Two qubits with XY exchange, and one mode with transverse coupling

With Pauli matrices X, Y, Z and an untruncated oscillator a, in units of a's quantum,
H = 0.5(Z₁ + Z₂) + 0.5(X₁X₂ + Y₁Y₂) + a†a + 0.4X₂(a + a†).
Bound the ground energy E from below, by sums of squares and by constraints on the ground state's moments.

Bounds are rounded outwards (lower ones down, upper ones up). Gaps and percentages come from the printed numbers, unless stated otherwise.

H is real and commutes with Z₁Z₂(−1)^(a†a). A Ritz state with up to 6 quanta gives E ≤ −1.11134026, which is S ≈ 0.111 below the uncoupled level at −1.000. Dropping the square A†A with A = 0.4X₂ + a leaves −0.16 + 0.5(Z₁ + Z₂) + 0.5(X₁X₂ + Y₁Y₂), so E ≥ −1.1600, a gap of 0.44 S.

Any other squares A†A may be dropped too, if what remains acts on the qubits alone. Letting A combine a, a† and qubit operators of the same symmetry gives −1.1129, closing 97% of that gap. No single further pair of terms, a Pauli operator times a lowering and a raising operator, gains much.

Pruned and rounded, such a certificate is H = R + Σ Qᵢⱼvᵢ†vⱼ, with Q positive semidefinite and given by its lower triangle:
v = (X₂, iY₂, X₁Z₂, iY₁Z₂, a, a†),
Q = [0.339; −0.25, 0.245; −0.22, 0.25, 0.271; 0.25, −0.245, −0.25, 0.245; 0.344, −0.059, 0.062, 0.059, 0.985; 0.056, −0.059, −0.062, 0.059, 0, 0.015].
Expanding reproduces H's terms with oscillators, here up to adjoints:
X₂a: 0.344 + 0.056 = 0.4
a†a: 0.985 + 0.015 = 1
iY₂a: 0.059 − 0.059 = 0
X₁Z₂a: 0.062 − 0.062 = 0
iY₁Z₂a: −0.059 + 0.059 = 0
What remains is R = −1.115, so E ≥ −1.115. This short version closes 92% of the first gap.

Allowing every A that is linear in the oscillator is the same as minimizing ⟨H⟩ over moments of degree 2 with all ⟨A†A⟩ ≥ 0, and gives −1.111352. An eigenstate also has ⟨[H, O]⟩ = 0, which that optimum violates. Of the most violated cases, these four gain most, with shares from unrounded bounds:
[H, Z₁a²] = −0.8Z₁X₂a − 2Z₁a² + i(X₁Y₂a² − Y₁X₂a²) has the mean −7.4e-4. Imposed alone, it closes under 1% of what is left.
[H, X₁X₂a²] = −0.8X₁a − 2X₁X₂a² + i(X₁Y₂a² + Y₁X₂a²) has the mean −7.4e-4. Imposed alone, it closes under 1% of what is left.
[H, X₁Z₂a] = −0.4iX₁Y₂ − iY₂a − X₁Z₂a + iY₁Z₂a − 0.8i(X₁Y₂a² + X₁Y₂a†a) has the mean 4.6e-4. Imposed alone, it closes under 1% of what is left.
[H, iY₁Z₂a] = 0.4Y₁Y₂ − X₂a + X₁Z₂a − iY₁Z₂a + 0.8(Y₁Y₂a² + Y₁Y₂a†a) has the mean −3.4e-4. Imposed alone, it closes under 1% of what is left.
A ground state has ⟨O†[H, O]⟩ ≥ 0 as well, since O cannot lower its energy. One case limits the fourth moment:
O = a²: ⟨0.8X₂a†²a + 2a†²a²⟩ ≤ 0.

In the table O runs over the products whose commutator fits the degree, and ⟨Oᵢ†[H, Oⱼ]⟩ is a positive matrix.
constraints | moments | lower bound | gap/S | time
degree 2: squares | 27 | −1.111352 | 1.1e-4 | 20 ms
and [H, O] | 27 | −1.1113468 | 5.9e-5 | 20 ms
and O†[H, O] | 27 | −1.1113468 | 5.9e-5 | 40 ms
degree 4: squares alone | 65 | −1.111352 | 1.1e-4 | 40 ms
and O†[H, O] for O = a² | 65 | −1.11134050 | 2.2e-6 | 30 ms
and [H, O] | 65 | −1.11134043 | 1.5e-6 | 40 ms
and O†[H, O] | 65 | −1.11134027 | 9.0e-8 | 0.1 s
Squares of degree 4 alone gain nothing, as their quartic terms cannot cancel. The solver's residuals are bounded with the ground state's ‖aᵏψ‖ ≤ 0.4ᵏ, which follows from taking those powers for O. Maximizing ⟨H⟩ under the last row's constraints gives E ≤ −1.1113402 with no trial state.

With ⟨H⟩ held below the Ritz bound, the sixth row encloses these moments of the equal mixture of ground states:
moment | first row's optimum (uncertified) | proved
⟨Z₁⟩ | −0.542 | [−0.97, −0.12]
⟨Z₂⟩ | −0.439 | [−0.86, −0.02]
⟨X₁X₂⟩ | −0.542 | [−0.97, −0.12]
⟨Y₁Y₂⟩ | −0.439 | [−0.86, −0.02]
⟨X₂a⟩ | −0.290 | [−0.2899, −0.2898]
⟨a²⟩ | 0.116 | [0.1159, 0.1160]
⟨a†a⟩ | 0.102 | [0.1016, 0.1017]